Completing the square for a Hulthén potential with exponential terms

(a) A particle in three dimensions has H = −∇² + V with V = −1/(e^r − 1) − 2e^(−r) − 10e^(−2r) (ħ²/2m = 1). E₀ is its lowest energy. Bound E₀ from below by factorizing H, and from above by a trial state.
(b) As in (a), with V = −10/(e^r − 1) − 2e^(−r) − 10e^(−2r).

Bounds are rounded outwards (lower ones down, upper ones up). Gaps, and the percentages by which bounds miss, come from the rounded numbers as printed.

(a) The ground state has no node, so work among s states. On u = rψ, with u(0) = 0, H acts as −u″ + Vu. Put z = 1 − e^(−r) ∈ (0, 1), so that z′ = 1 − z and V = −1/z − 11 + 22z − 10z².

For real W(r), integrating ‖u′ + Wu‖² by parts gives H = A†A + U, with A = d/dr + W and U = V + W′ − W² (it is enough to treat u that vanish near r = 0). As A†A ≥ 0, E₀ ≥ inf U, and a number lies under U if the difference can be written with no negative term.

With W = a/z + b, U = −(a² + a)/z² + (−2ab + a − 1)/z − b² − 11 + 22z − 10z², and inf U is largest near a = −1.00 and b = 2.28. For W = 7/3 − 1/z,
  W′ = 1/z² − 1/z and W² = 1/z² − 14/(3z) + 49/9
  U = 8/(3z) − 148/9 + 22z − 10z²
  z(U + 43/16) = 8/3 − 1981z/144 + 22z² − 10z³ = (z − 9/20)²(13 − 10z) + (41/1200 − 23z/720) ≥ 0
so E₀ ≥ −43/16 > −2.688.

With W = a/z + bz + kz², U = −(a² + a)/z² + (a − 1)/z − 2ab + b − 11 + (−2ak − b + 2k + 22)z − (b² + 2k + 10)z² − 2bkz³ − k²z⁴, and inf U is largest near a = −0.799, b = 5.44 and k = −3.61. For W = −4/(5z) + 11z/2 − 19z²/5,
  W′ = 4/(5z²) − 4/(5z) + 11/2 − 131z/10 + 38z²/5 and W² = 16/(25z²) − 44/5 + 152z/25 + 121z²/4 − 209z³/5 + 361z⁴/25
  U = 4/(25z²) − 9/(5z) + 33/10 + 141z/50 − 653z²/20 + 209z³/5 − 361z⁴/25
  z²(U + 11/5) = 4/25 − 9z/5 + 11z²/2 + 141z³/50 − 653z⁴/20 + 209z⁵/5 − 361z⁶/25 = (z − 1/5)²[(z − 3/5)²[z(2337/125 − 361z/25) + 22427/2500] + (z − 4/5)² + (978/15625 − 323z/6250)] + 849/312500 + 43z/156250 ≥ 0
so E₀ ≥ −11/5 = −2.2.

Upper bound. The mean energy of any trial state is at least E₀. The state u = z e^(−ar) has ⟨zⁿ⁺¹⟩/⟨zⁿ⟩ = (n + 3)/(2a + n + 3), and kinetic energy a(a + 1). So ⟨H⟩ = a(a + 1) − a − 1 − 11 + 66/(2a + 3) − 60/((a + 2)(2a + 3)), which has a minimum near a = 1.12, and a = 1 gives E₀ ≤ 2 − 2 − 11 + 66/5 − 4 = −9/5 = −1.8.

A more flexible state does better. Take u = (1 + 3z/2)φ with φ = z e^(−3r/2), so that u′/φ = 1/z + 1/2 − 21z/4. Averaging over the normalized φ², ⟨zⁿ⁺¹⟩/⟨zⁿ⟩ = (n + 3)/(n + 6), so ⟨1/z²⟩ = 10, ⟨1/z⟩ = 5/2, ⟨z⟩ = 1/2, ⟨z²⟩ = 2/7, ⟨z³⟩ = 5/28 and ⟨z⁴⟩ = 5/42. Then
  norm = ⟨1 + 3z + 9z²/4⟩ = 1 + 3/2 + 9/14 = 22/7
  kinetic = ⟨1/z² + 1/z − 41/4 − 21z/4 + 441z²/16⟩ = 10 + 5/2 − 41/4 − 21/8 + 63/8 = 15/2
  potential = ⟨−1/z − 14 − 53z/4 + 125z²/4 + 39z³/2 − 45z⁴/2⟩ = −5/2 − 14 − 53/8 + 125/14 + 195/56 − 75/28 = −375/28
and E₀ ≤ (15/2 − 375/28)/(22/7) = −15/8 = −1.875.

So −2.200 ≤ E₀ ≤ −1.875, a gap of 17% of the binding energy. Numerically (uncertified) E₀ ≈ −1.8758. On the same scale the lower bounds −2.688 and −2.200 miss it by 43% and 17%, and the upper bounds −1.800 and −1.875 by 4.0% and 0.043%. In the numerical state, and for the last W, ⟨A†A⟩ makes up 16% of E₀ + 11/5 and ⟨U + 11/5⟩ the other 84%.

(b) Put z = 1 − e^(−r) ∈ (0, 1), so that z′ = 1 − z and V = −10/z − 2 + 22z − 10z².

With W = a/z + b, U = −(a² + a)/z² + (−2ab + a − 10)/z − b² − 2 + 22z − 10z², and inf U is largest near a = −1.00 and b = 5.78. For W = 23/4 − 1/z,
  W′ = 1/z² − 1/z and W² = 1/z² − 23/(2z) + 529/16
  U = 1/(2z) − 561/16 + 22z − 10z²
  z(U + 459/16) = 1/2 − 51z/8 + 22z² − 10z³ = (z − 1/6)²(815/48 − 10z) + (27/16)(z − 7/54)² ≥ 0
so E₀ ≥ −459/16 > −28.688.

With W = a/z + b + kz, U = −(a² + a)/z² + (−2ab + a − 10)/z − 2ak − b² + k − 2 + (−2bk − k + 22)z − (k² + 10)z², and inf U is largest near a = −1.00, b = 5.63 and k = 0.669. For W = −1/z + 45/8 + 5z/8,
  W′ = 1/z² − 1/z + 5/8 − 5z/8 and W² = 1/z² − 45/(4z) + 1945/64 + 225z/32 + 25z²/64
  U = 1/(4z) − 2033/64 + 459z/32 − 665z²/64
  z(U + 113/4) = 1/4 − 225z/64 + 459z²/32 − 665z³/64 = (z − 3/20)²(1405/128 − 665z/64) + 31/10240 + 57z/5120 + z²/4 ≥ 0
so E₀ ≥ −113/4 = −28.25.

Upper bound. The state u = z e^(−ar) has ⟨zⁿ⁺¹⟩/⟨zⁿ⟩ = (n + 3)/(2a + n + 3), and kinetic energy a(a + 1). So ⟨H⟩ = a(a + 1) − 10(a + 1) − 2 + 66/(2a + 3) − 60/((a + 2)(2a + 3)), which has a minimum near a = 4.81, and a = 19/4 gives E₀ ≤ 437/16 − 115/2 − 2 + 132/25 − 32/45 = −99427/3600 < −27.618.

So −28.250 ≤ E₀ ≤ −27.618, a gap of 2.3% of the binding energy. Numerically (uncertified) E₀ ≈ −27.6381. On the same scale the lower bounds −28.688 and −28.250 miss it by 3.8% and 2.2%, and the upper by 0.073%. In the numerical state, and for the last W, ⟨A†A⟩ makes up 1% of E₀ + 113/4 and ⟨U + 113/4⟩ the other 99%.